Partition function of an Ising antiferromagnet on a 3×3 cylinder

Spins σ = ±1 on sites a to i have H = −ΣJσσ′ over 15 bonds.
J = −1: ab, ad, ag, bc, be, bh, cf, ci, de, dg, ef, eh, fi, gh, hi
Bound ln Z at kT = 2.

Bounds are rounded outwards (lower ones down, upper ones up), and the gaps between them come from the printed numbers.

As a trial state, keep only the tree ag, bc, bh, de, ef, fi, gh, hi. Correlations multiply along it, with t = tanh(1/2) = 0.4621, so the other bonds' J⟨σσ⟩ are: ab via gh, t³; ad via ghife, −t⁶; be via hif, −t⁴; cf via bhi, −t⁴; ci via bh, t³; dg via efih, t⁵; eh via fi, t³. Gibbs–Bogoliubov adds (3t³ − 2t⁴ + t⁵ − t⁶)/T to 9 ln 2 + 8 ln cosh(1/2), so ln Z ≥ 7.307. Retuning the tree's correlations gives 7.340, with bh moving most, to −0.60.

If a random tree contains each bond with probability ρ, then H is the mean of tree models with couplings J/ρ, and convexity bounds ln Z from above. With the two trees
ad, bc, be, ci, de, eh, fi, gh
ab, ag, bh, cf, de, dg, ef, hi
equally likely, ln Z ≤ 9 ln 2 + 7 ln cosh(1) + ln cosh(1/2) ≤ 9.395. Over all 1,728 spanning trees, ρ is the effective resistance: 4/9 on be, bh, eh; 19/36 on ad, ag, cf, ci, dg, fi; 7/12 on ab, bc, de, ef, gh, hi. That gives 9.350.

Any n sites can hold Σρ ≤ n − 1, and within that limit the best ρ evens out |J|/ρ. The densest part is the whole graph, with Σ|J| = 15 for eight tree bonds. So ln Z ≤ 9 ln 2 + 8 ln cosh(15/16) ≤ 9.335, whatever the signs.

Splitting Z by the relative signs of some spins merges them into one, which feels the sum of their fields. Each line bounds one branch's ln Z with its own best ρ, after any constant ΣJσσ′/T among the merged spins.
b = e: field −a − c − d − f − 2h; −1/2 + 8 ln 2 + 7 ln cosh(1) ≤ 8.082
b = −e: field −a − c + d + f; 1/2 + 8 ln 2 + 7 ln cosh(6/7) ≤ 8.353
b = e = g: field −2a − c − 2d − f − 3h; −1/2 + 7 ln 2 + ln cosh(3/2) + 2 ln cosh(5/4) + 3 ln cosh(1) ≤ 7.7803
b = e = −g: field −c − f − h; −1/2 + 7 ln 2 + 4 ln cosh(7/8) + ln cosh(1/2) ≤ 5.8405
b = −e = g: field −2a − c + f − h; 1/2 + 7 ln 2 + ln cosh(1) + 4 ln cosh(7/8) + ln cosh(1/2) ≤ 7.2743
b = −e = −g: field −c + 2d + f + h; 1/2 + 7 ln 2 + ln cosh(1) + 4 ln cosh(7/8) + ln cosh(1/2) ≤ 7.2743
b = e = g = i: field −2a − 2c − 2d − 2f − 4h; −1/2 + 6 ln 2 + ln cosh(2) + 4 ln cosh(5/4) ≤ 7.527
b = e = g = −i: field −2a − 2d − 2h; −1/2 + 6 ln 2 + 2 ln cosh(5/4) + ln cosh(1) + ln cosh(1/2) ≤ 5.485
b = e = −g = i: field −2c − 2f − 2h; −1/2 + 6 ln 2 + 2 ln cosh(5/4) + ln cosh(1) + ln cosh(1/2) ≤ 5.485
b = e = −g = −i: field 0; −1/2 + 6 ln 2 + 2 ln cosh(1/2) ≤ 3.900
b = −e = g = i: field −2a − 2c − 2h; 1/2 + 6 ln 2 + 3 ln cosh(1) + 2 ln cosh(1/2) ≤ 6.201
b = −e = g = −i: field −2a + 2f; 1/2 + 6 ln 2 + 2 ln cosh(1) + 2 ln cosh(1/2) ≤ 5.767
b = −e = −g = i: field −2c + 2d; 1/2 + 6 ln 2 + 2 ln cosh(1) + 2 ln cosh(1/2) ≤ 5.767
b = −e = −g = −i: field 2d + 2f + 2h; 1/2 + 6 ln 2 + 3 ln cosh(1) + 2 ln cosh(1/2) ≤ 6.201
The table sums Z over these branches and those of further splits, giving each its own retuned tree for the lower bound. The spins are picked greedily for the upper bound, in an untimed search. Gaps are relative to ln Z − 9 ln 2, which by enumeration is 1.588.
spins merged | ln Z ≥ | ln Z ≤ | gap | time
be | 7.589 | 8.920 | 84% | 0.09 s
beg | 7.698 | 8.635 | 59% | 0.1 s
begi | 7.803 | 8.298 | 31% | 0.07 s
begia | 7.814 | 8.030 | 14% | 0.1 s
begiac | 7.825 | 7.826 | 0.063% | 0.04 s

Of three rings of 3 bonds, all are frustrated; of six rings of 4 bonds, none is frustrated. Enumeration gives the levels −9 (×6), −7 (×24), −5 (×48), −3 (×72), … and ln Z = 7.826. Bethe's choice ρ = 1 gives 8.040, which the bounds already show to be too high. At other temperatures, without branching, ln Z is bounded as follows.
T | tree ≥ | exact | reweighted ≤
8 | 6.30 | 6.35 | 6.46
4 | 6.49 | 6.67 | 7.09
1 | 10.72 | 11.34 | 15.88
1/2 | 19.42 | 19.87 | 30.70